Bounds from concavity in the t–J–V model on the dimerized chain at n = 7/8

Spin-½ electrons move on an infinite one-dimensional lattice with sites A and B in each cell, and the operators c are projected so that no site is doubly occupied. Each cell's bonds, with the far end's cell offset in brackets, are of two types:
  α (strong): A–B, with t = 1, V = 0.5, J = 0.2
  β (weak): B–A(1), with t = 0.7, V = 0.35, J = 0.1
Each site has two bonds.

  H = Σ_bonds [−t T_ij + V n_i n_j + J(S_i·S_j − (1/4) n_i n_j)],

with T_ij = Σ_σ (c†_iσ c_jσ + h.c.), n_i = n_i↑ + n_i↓ and S_i the spin at i. There are n = 7/8 electrons per site, or 7/4 per cell, and e is the ground-state energy per site. Let x = 0.7 be the hopping on the β bonds. What do energy bounds at other values of x prove about w = ⟨∂H/∂x⟩ per site, in any ground state at x = 0.7?

Bounds on e and w are rounded outwards (lower ones down, upper ones up). Gaps come from the printed numbers.

Here w = −0.5⟨T_ij on β bonds⟩, averaged over equivalent terms. The ground state at x = 0.7 is a trial state at any other x, so e(x) ≤ e(0.7) + (x − 0.7)w. A lower bound at a larger x therefore limits w from below, and one at a smaller x from above.

Lower bounds come from Anderson's argument. In a symmetry-averaged state equivalent terms have equal means, so one cell of H − μ Σ n_i has the same mean as any cluster operator h with the same total coefficient for each type of term. That mean is at least the lowest level of h over all particle numbers. All sites are equivalent. The coefficients are optimized on the sites A0 B0 A1 B1 A2, and then on A0 B0 A1 B1 A2 B2 A3 B3 A4 B4, there with T_ij and S_i·S_j allowed on further pairs, in 9 s a point. Sites are named by position, so B1 is site B of cell 1. Upper bounds are from matrix-product states of bond dimension up to 56. The gap between the two is given relative to the energy that the upper bound gains over uncorrelated sites, filled at random.

At x = 0.7, with sites numbered from 1 as listed, the coefficients on five sites, at μ = 2.32, round to
  h = −0.36 T_12 − 0.64 T_34 − 0.46 T_23 − 0.24 T_45 + 0.06 S_1·S_2 + 0.14 S_3·S_4 + 0.07 S_2·S_3 + 0.03 S_4·S_5 + 0.4 n_1 n_2 + 0.05 n_3 n_4 − 0.06 n_2 n_3 + 0.385 n_4 n_5 − 0.73 n_1 − 1.09 n_2 − 0.98 n_3 − 1.22 n_4 − 0.62 n_5.
With 0, 1, 2, … electrons the lowest levels are about 0.00, −1.91, −3.25, −3.85, −4.020, −4.022. The proved minimum gives e ≥ [−4.0221 + 2.32 × 1.75]/2 ≥ 0.0189. A separate certificate, not shown, has less rounded coefficients, and its own minimum over all particle numbers gives 0.0194.

At x = 1.4, the coefficients on five sites, at μ = 3.01, round to
  h = −0.32 T_12 − 0.68 T_34 − 0.86 T_23 − 0.54 T_45 + 0.05 S_1·S_2 + 0.15 S_3·S_4 + 0.07 S_2·S_3 + 0.03 S_4·S_5 + 0.44 n_1 n_2 + 0.01 n_3 n_4 − 0.105 n_2 n_3 + 0.43 n_4 n_5 − 0.73 n_1 − 1.46 n_2 − 1.32 n_3 − 1.55 n_4 − 0.96 n_5.
The levels are about 0.00, −2.57, −4.37, −5.17, −5.403, −5.402. The proved minimum gives e ≥ [−5.4034 + 3.01 × 1.75]/2 ≥ −0.0680. A separate certificate with less rounded coefficients gives −0.0677.

The table's other lower bounds, including all those on 10 sites, come from separate certificates that are not shown. Unless stated otherwise, what follows uses the better lower bound in each row.
x | lower bound, 5 sites | lower bound, 10 sites | upper bound | uncorrelated sites | gap
0 | 0.1050 | 0.1067 | – | – | –
0.175 | 0.0843 | 0.0892 | – | – | –
0.35 | 0.0628 | 0.0690 | 0.0709 | 0.2967 | 0.84%
0.525 | 0.0412 | 0.0482 | – | – | –
0.7 | 0.0194 | 0.0271 | 0.0301 | 0.2967 | 1.1%
1.05 | −0.0241 | −0.0156 | – | – | –
1.4 | −0.0677 | −0.0586 | −0.0544 | 0.2967 | 1.2%
2.1 | −0.1551 | −0.1452 | – | – | –
2.8 | −0.2425 | −0.2322 | – | – | –

The chords from x = 0.7 are:
  to 0: w ≤ (0.0301 − 0.1067)/0.7 ≤ −0.109
  to 0.175: w ≤ (0.0301 − 0.0892)/0.525 ≤ −0.112
  to 0.35: w ≤ (0.0301 − 0.0690)/0.35 ≤ −0.111
  to 0.525: w ≤ (0.0301 − 0.0482)/0.175 ≤ −0.103
  to 1.05: w ≥ (−0.0156 − 0.0301)/0.35 ≥ −0.131
  to 1.4: w ≥ (−0.0586 − 0.0301)/0.7 ≥ −0.127
  to 2.1: w ≥ (−0.1452 − 0.0301)/1.4 ≥ −0.126
  to 2.8: w ≥ (−0.2322 − 0.0301)/2.1 ≥ −0.125
So −0.125 ≤ w ≤ −0.112, from x = 2.8 and 0.175. The trial state has −0.119 (uncertified). With five sites the range is −0.130 to −0.107. The short chord to 1.05 is not the best, and over so small a step the gap 0.003 amounts to 0.0086 in w.

At x = 0.35 the best chords go to 1.4 and 0.175: w ≥ (−0.0586 − 0.0709)/1.05 ≥ −0.124 and w ≤ (0.0709 − 0.0892)/0.175 ≤ −0.104, against −0.114 in the trial state.
At x = 1.4 the best chords go to 2.8 and 0.35: w ≥ (−0.2322 + 0.0544)/1.4 ≥ −0.127 and w ≤ (−0.0544 − 0.0690)/1.05 ≤ −0.117, against −0.122 in the trial state.
These two ranges overlap, so they do not prove that w changes at all. Concavity also fills in the table: e(0.875) is at least the average of 0.0271 and −0.0156, so at least 0.0057, and at most 0.0301 + 0.175 × (−0.112) ≤ 0.0105.